A massless particle in a potential that changes its power in two dimensions: local-energy bounds for a nonlocal operator

In the continuum in two dimensions (ħ = c = 1), H = |p| + V(r), where |p| = √(−∇²) and V = 4r⁴/(1 + r²). Bound the lowest level E for m = 0, |m| = 1 and |m| = 3. Gaps are relative to the kinetic energy.

Bounds are rounded outwards (lower ones down, upper ones up); bounds on L may have an extra margin. Gaps come from the printed numbers.

Dividing out r^|m| turns each sector into the radial problem in D = 2 + 2|m| dimensions. The kernel of |p| is negative off the diagonal, so Barta's inequality survives: E ≥ inf L, with L = V + (|p|ψ)/ψ, for any positive ψ. Take ψ = z^h Q(z), with z = a²/(a² + r²), h = (D + 1)/2 and a polynomial Q. Since z^h is the Poisson kernel, |p| acts on it by a derivative in a, and further derivatives give |p|z^(h+j) = z^h Tⱼ(z)/a, with T₀ = 2hz − 1 and Tⱼ₊₁ = Tⱼ + [Tⱼ/2 − (1 − z)(hTⱼ + zTⱼ′)]/(h + j). For each number of terms, a is chosen anew and linear programs choose Q, which is rounded to integers, and interval arithmetic proves each infimum. The tables show L at a few radii, the Ritz upper bound from the same functions, and the gap between the two bounds.

For m = 0, D = 2, and the recursion starts with T₀ = −1 + 3z, T₁ = −1/3 − 2z + 5z², T₂ = −1/5 − 3z/5 − 3z² + 7z³ and T₃ = −1/7 − 12z/35 − 6z²/7 − 4z³ + 9z⁴.
- a = 1 and Q = 1 give L = V + (−1 + 3z) ≥ 1.58, tightest at r ≈ 0.57. This ψ has ⟨|p|⟩ = 1 and ⟨V⟩ = 8/3 ≈ 2.6667.
- a = 1.2 and Q = 1 + 2969z give L = V + (−14860 − 89025z + 222675z²)/(18Q) ≥ 1.69, tightest at r ≈ 0.63.
- a = 2 and Q = 10 − 35z + 32z² give L = V + (−71 + 1212z − 4065z² + 3360z³)/(30Q) ≥ 1.85, tightest at r ≈ 0.56.
- a = 1.5 and Q = 12 − 59z + 94z² − 41z³ give L = V + (−1108 + 23448z − 113790z² + 172620z³ − 77490z⁴)/(315Q) ≥ 1.939, tightest at r ≈ 0.45.
- a = 1 and Q = 116 − 1263z + 5091z² − 7391z³ + 4752z⁴ − 1161z⁵ give L ≥ 2.0008, tightest at r ≈ 0.39 and 0.78.
terms | L(0.1) | L(0.3) | L(0.6) | L(1.2) | L(3) | lower | upper | gap | lower bound's time
1 | 1.97 | 1.78 | 1.59 | 3.63 | 31.70 | 1.58 | 3.667 | 136% | 6 ms
2 | 2.19 | 1.99 | 1.70 | 3.26 | 29.30 | 1.69 | 2.101 | 27% | 0.1 s
3 | 2.06 | 1.96 | 1.86 | 2.51 | 32.62 | 1.85 | 2.242 | 26% | 0.1 s
4 | 1.947 | 1.943 | 1.949 | 2.084 | 32.65 | 1.939 | 2.0255 | 5.7% | 0.2 s
6 | 2.0036 | 2.0020 | 2.0033 | 2.0713 | 30.75 | 2.0008 | 2.01076 | 0.65% | 0.3 s
With up to eight terms Ritz reaches 2.01023, which leaves a gap of 0.62% of the kinetic energy, itself about 1.53.

For |m| = 1, D = 4, and the recursion starts with T₀ = −1 + 5z, T₁ = −1/5 − 2z + 7z², T₂ = −3/35 − 3z/7 − 3z² + 9z³ and T₃ = −1/21 − 4z/21 − 2z²/3 − 4z³ + 11z⁴.
- a = 1 and Q = 1 give L = V + (−1 + 5z) ≥ 2.99, tightest at r ≈ 0.71. This ψ has ⟨|p|⟩ = 2 and ⟨V⟩ = 2.4.
- a = 1.2 and Q = 1 + 3322z give L = V + (−3327 − 33195z + 116270z²)/(6Q) ≥ 3.1, tightest at r ≈ 0.73.
- a = 2 and Q = 16 − 51z + 42z² give L = V + (−47 + 820z − 2415z² + 1890z³)/(10Q) ≥ 3.27, tightest at r ≈ 0.61 and 1.4.
- a = 1.5 and Q = 7 − 34z + 53z² − 23z³ give L = V + (−766 + 17780z − 80150z² + 119490z³ − 53130z⁴)/(315Q) ≥ 3.371, tightest at r ≈ 0.59.
- a = 1 and Q = 180 − 2024z + 8247z² − 12954z³ + 9082z⁴ − 2411z⁵ give L ≥ 3.436, tightest at r ≈ 0, 0.48 and 0.90.
terms | L(0.12) | L(0.4) | L(0.8) | L(1.5) | L(4) | lower | upper | gap | lower bound's time
1 | 3.93 | 3.40 | 3.05 | 6.77 | 59.53 | 2.99 | 4.400 | 54% | 20 ms
2 | 3.94 | 3.49 | 3.13 | 6.41 | 57.04 | 3.1 | 3.535 | 17% | 90 ms
3 | 3.52 | 3.35 | 3.34 | 3.40 | 60.71 | 3.27 | 3.892 | 24% | 0.1 s
4 | 3.410 | 3.387 | 3.401 | 3.709 | 60.61 | 3.371 | 3.4660 | 3.6% | 0.2 s
6 | 3.452 | 3.441 | 3.440 | 3.494 | 60.23 | 3.436 | 3.4494 | 0.51% | 0.3 s
With up to eight terms Ritz reaches 3.4483, which leaves a gap of 0.47% of the kinetic energy, itself about 2.61.

For |m| = 3, D = 8, and the recursion starts with T₀ = −1 + 9z, T₁ = −1/9 − 2z + 11z², T₂ = −1/33 − 3z/11 − 3z² + 13z³ and T₃ = −5/429 − 12z/143 − 6z²/13 − 4z³ + 15z⁴.
- a = 1 and Q = 1 give L = V + (−1 + 9z) ≥ 5.42, tightest at r ≈ 0.90. This ψ has ⟨|p|⟩ = 4 and ⟨V⟩ = 20/9 ≈ 2.2222.
- a = 1.2 and Q = 1 + 3876z give L = V + (−6475 − 116145z + 639540z²)/(18Q) ≥ 5.5, tightest at r ≈ 0.88.
- a = 1.5 and Q = 2 − 11z + 16z² give L = V + (−250 + 7056z − 33462z² + 41184z³)/(297Q) ≥ 5.67, tightest at r ≈ 0.91.
- a = 1.5 and Q = 18 − 90z + 143z² − 64z³ give L = V + (−3314 + 88194z − 397386z² + 604890z³ − 274560z⁴)/(429Q) ≥ 5.79, tightest at r ≈ 0.80 and 1.4.
- a = 1.2 and Q = 170 − 1347z + 3665z² − 3577z³ + 959z⁴ + 190z⁵ give L ≥ 5.834, tightest at r ≈ 1.5.
terms | L(0.15) | L(0.5) | L(1) | L(2) | L(5) | lower | upper | gap | lower bound's time
1 | 7.80 | 6.40 | 5.50 | 13.60 | 95.50 | 5.42 | 6.223 | 18% | 5 ms
2 | 7.27 | 6.24 | 5.59 | 13.21 | 93.30 | 5.5 | 5.916 | 9.5% | 80 ms
3 | 6.89 | 6.20 | 5.71 | 9.09 | 96.51 | 5.67 | 5.881 | 4.8% | 0.1 s
4 | 5.935 | 5.865 | 5.831 | 13.907 | 96.48 | 5.79 | 5.8744 | 1.9% | 0.2 s
6 | 6.617 | 5.849 | 5.840 | 12.154 | 96.40 | 5.834 | 5.8556 | 0.49% | 0.3 s
With up to eight terms Ritz reaches 5.8554, which leaves a gap of 0.49% of the kinetic energy, itself about 4.39.

The step from m = 0 to |m| = 1 is between 1.425 and 1.448.